Three strictly correlated electrons in a dot of 12 squares

In the continuous plane, the density ρ is constant on unit squares, listed with their lowest corners: A (2,0) 0.3, B (2,1) 0.3, C (3,1) 0.4, D (0,2) 0.1, E (1,2) 0.2, F (2,2) 0.2, G (3,2) 0.3, H (4,2) 0.4, J (0,3) 0.1, K (1,3) 0.2, L (2,3) 0.2, M (3,3) 0.3. Pairs at distance d repel with w = 1/d. V is the least mean repulsion of any plan, a joint distribution of the 3 positions with density ρ.

Bounds on V are rounded outwards (lower ones down, upper ones up). Gaps come from the printed numbers.

With ∫rρ = (8.5, 7) and ∫r²ρ = 47.00, the mean d² of a pair is at most (47.00 − 121.25/3) ≈ 6.58, which would need a fixed centre of mass. As w is falling and convex in d², V ≥ 1.169.

A plan on cell centres becomes a continuous one, with the same distances, when all particles slide together across their cells. This one gives V ≤ 1.378:
probability | cells | d² | repulsion, rounded
0.1 | AFH | 4, 8, 4 | 0.500 + 0.354 + 0.500 = 1.354
0.2 | AGK | 5, 10, 5 | 0.447 + 0.316 + 0.447 = 1.210
0.1 | BGJ | 2, 8, 10 | 0.707 + 0.354 + 0.316 = 1.377
0.2 | BHL | 5, 4, 5 | 0.447 + 0.500 + 0.447 = 1.394
0.1 | CDM | 10, 4, 10 | 0.316 + 0.500 + 0.316 = 1.132
0.2 | CEM | 5, 4, 5 | 0.447 + 0.500 + 0.447 = 1.394
0.1 | CFH | 2, 2, 4 | 0.707 + 0.707 + 0.500 = 1.914

For a lower bound, take any plan and round each coordinate up or down at random, independently and without bias, to a mesh of spacing h. That adds a variance of h²/6 on average, so if w″ ≤ κ the repulsion rises by at most κh²/6 for each pair and axis, or κh² in all. Lowering 1/d to (3c² − d²)/(2c³) for d < c makes κ = 2/c³. Whatever the plan, each cell's weight goes equally to its corners, giving node occupations m. So for any potential u on the nodes, the rounded plan costs at least the mesh bound, Σmu + min(repulsion − Σu), minimized over all their configurations. For h = 1 and c = 2.5, with an optimal u rounded:
y = 0, x = 2, 3: m = 0.075, 0.075; u = 0.176, 0.21
y = 1, x = 2, 3, 4: m = 0.15, 0.25, 0.1; u = 0.38, 0.442, 0.38
y = 2, x = 0, 1, 2, 3, 4, 5: m = 0.025, 0.075, 0.175, 0.3, 0.275, 0.1; u = 0.087, 0.299, 0.509, 0.615, 0.509, 0.299
y = 3, x = 0, 1, 2, 3, 4, 5: m = 0.05, 0.15, 0.2, 0.25, 0.25, 0.1; u = 0.078, 0.275, 0.484, 0.566, 0.484, 0.275
y = 4, x = 0, 1, 2, 3, 4: m = 0.025, 0.075, 0.1, 0.125, 0.075; u = 0, 0.15, 0.313, 0.382, 0.313
Rounded down, Σmu is 1.2482 and the minimum is −0.0756, with particles at (2, 0), (3, 3) and (3, 3).

Finer meshes, with upper bounds from sliding plans across cells of side h (the best of which stands for V in gap/V), give
h | nodes | c | mesh bound | κh², rounded up | V ≥ | V ≤ | gap/V | time
1 | 22 | 2.5 | 1.172 | 0.128 | 1.044 | 1.378 | 26% | 0.03 s
1/2 | 67 | 2.1 | 1.254 | 0.054 | 1.200 | 1.323 | 9.4% | 0.09 s
1/3 | 136 | 2 | 1.271 | 0.028 | 1.243 | 1.312 | 5.3% | 0.4 s
1/4 | 229 | 2 | 1.274 | 0.016 | 1.258 | 1.308 | 3.8% | 2 s
1/6 | 487 | 1.9 | 1.2846 | 0.0081 | 1.2765 | 1.3048 | 2.2% | 13 s

Averages over the finest plan (uncertified):
one electron in | the others' centre | nearest neighbour
A, around (2.5, 0.5) | (3.0, 2.8) | 2.2
B, around (2.5, 1.5) | (3.1, 3.0) | 1.9
C, around (3.5, 1.5) | (2.4, 2.9) | 1.9
D, around (0.5, 2.5) | (3.4, 2.3) | 2.8
E, around (1.5, 2.5) | (3.6, 2.4) | 2.2
F, around (2.5, 2.5) | (3.4, 2.0) | 1.9
G, around (3.5, 2.5) | (2.2, 2.1) | 1.9
H, around (4.5, 2.5) | (2.3, 2.3) | 2.0
J, around (0.5, 3.5) | (3.4, 2.1) | 2.8
K, around (1.5, 3.5) | (3.4, 1.9) | 2.3
L, around (2.5, 3.5) | (3.2, 1.6) | 2.0
M, around (3.5, 3.5) | (2.5, 1.9) | 2.0